Anisotropic Rabi model with a Stark term and a Kerr term: bounds on ⟨a†a⟩

A doublet (σz = ±1, σ₊ = σ₋† = |↑⟩⟨↓|) couples to an untruncated oscillator a. In units of a's quantum,
H = a†a + 0.5σz + 0.25σz a†a + 0.1a†²a² + 1.5(aσ₊ + a†σ₋) + 0.2(a†σ₊ + aσ₋).
Enclose ⟨a†a⟩ in the lowest of the states that H connects to |0,↓⟩ (no quanta).

Bounds are rounded outwards (lower ones down, upper ones up), and pivots are rounded down. Widths come from the printed numbers.

aσ₊ annihilates |0,↓⟩, and a†σ₊ and a†σ₋ alternately generate |0,↓⟩, |1,↑⟩, |2,↓⟩, |3,↑⟩, |4,↓⟩, …. In this chain d(n) = ⟨n|H|n⟩ and β(n) = ⟨n−1|H|n⟩², counting sites from 0.
|2j,↓⟩: d(2j) = 2j − 0.5 − 0.25(2j) + 0.1(2j)(2j−1) = 0.4j² + 1.3j − 0.5, β(2j) = 2.25(2j).
|2j+1,↑⟩: d(2j+1) = (2j+1) + 0.5 + 0.25(2j+1) + 0.1(2j+1)(2j) = 0.4j² + 2.7j + 1.75, β(2j+1) = 0.04(2j+1).
Thus d = −0.5, 1.75, 1.2, 4.85, 3.7, 8.75, 7, 13.45, … and β = 0, 0.04, 4.5, 0.12, 9, 0.2, 13.5, 0.28, ….

The lowest state is a trial state for H + εa†a, whose lowest level therefore obeys E(ε) ≤ E(0) + ε⟨a†a⟩. So E(0) is needed from above, and E(±ε) from below. The state ψ = (72, −90, 100, −10, 7) has Σψ² = 23433 and Σdψ² = −2592 + 14175 + 12000 + 485 + 181.3 = 24249.3, and the links subtract 2(6480√0.04 + 9000√4.5 + 1000√0.12 + 70√9) ≥ 41888.5, so ⟨H⟩ ≤ (24249.3 − 41888.5)/23433 ≤ −0.7527. Its own value of a†a, (8100 + 20000 + 300 + 196)/23433 ≈ 1.22, is no bound.

For ε = 0.05, d(2j) = 0.4j² + 1.4j − 0.5 and d(2j+1) = 0.4j² + 2.8j + 1.8. For any weight q > 0, a link can lower the energy by at most qψ(n)² + (β/q)ψ(n−1)², by a completed square. So H ≥ diag R, with R(n) = d(n) − q(n) − β(n+1)/q(n+1) and q(0) = 0. The weights q(2j) = 2j and q(2j+1) = 2j+1 give
R(2j) = 0.4j² + 1.4j − 0.5 − 2j − 0.04 = 0.4j² − 0.6j − 0.54,
R(2j+1) = 0.4j² + 2.8j + 1.8 − (2j+1) − 2.25 = 0.4j² + 0.8j − 1.45.
Beyond site 4, R(n) ≥ R(6) = 1.26 ≥ x = −0.696, so there the pivots of H − x, eliminated inwards by p(n) = d(n) − x − β(n+1)/p(n+1), are at least q(n). From q(5) = 5, rounding down:
p(4): 4.596 − 0.2/5 → 4.556
p(3): 5.696 − 9/4.556 → 3.7205
p(2): 1.996 − 0.12/3.7205 → 1.9637
p(1): 2.496 − 4.5/1.9637 → 0.2044
p(0): 0.196 − 0.04/0.2044 → 0.0003
All are positive, so E(0.05) ≥ −0.696.

For ε = −0.05, d(2j) = 0.4j² + 1.2j − 0.5 and d(2j+1) = 0.4j² + 2.6j + 1.7. The same q gives R(2j) = 0.4j² − 0.8j − 0.54 and R(2j+1) = 0.4j² + 0.6j − 1.55. Beyond site 4, R(n) ≥ R(6) = 0.66 ≥ x = −0.8173, and from q(5) = 5:
p(4): 4.3173 − 0.2/5 → 4.2773
p(3): 5.5173 − 9/4.2773 → 3.4131
p(2): 1.9173 − 0.12/3.4131 → 1.8821
p(1): 2.5173 − 4.5/1.8821 → 0.1263
p(0): 0.3173 − 0.04/0.1263 → 0.0005
So E(−0.05) ≥ −0.8173.

Hence ⟨a†a⟩ ≥ (−0.696 + 0.7527)/0.05 = 1.134 and ⟨a†a⟩ ≤ (−0.7527 + 0.8173)/0.05 = 1.292. With more digits in the energies, and ⟨a†a⟩ ≈ 1.22 as the scale:
last site kept | ε | lower | upper | width/⟨a†a⟩
2 | ±0.1 | 0.87 | 1.50 | 0.52
2 | ±0.01 | −0.49 | 2.93 | 2.8
2 | ±0.001 | −15.7 | 18.2 | 28
4 | ±0.1 | 1.04 | 1.34 | 0.25
4 | ±0.01 | 1.199 | 1.244 | 0.037
4 | ±0.001 | 1.14 | 1.30 | 0.13
8 | ±0.1 | 1.04 | 1.34 | 0.25
8 | ±0.01 | 1.206 | 1.236 | 0.025
8 | ±0.001 | 1.2202 | 1.2232 | 0.0025

The curvature −E″(0) ≈ 2.9 adds about 2.9|ε| to the width at small ε, while errors in the energies are divided by |ε|. From the row with last site 8 and ε = ±0.001, 1.2202 ≤ ⟨a†a⟩ ≤ 1.2232.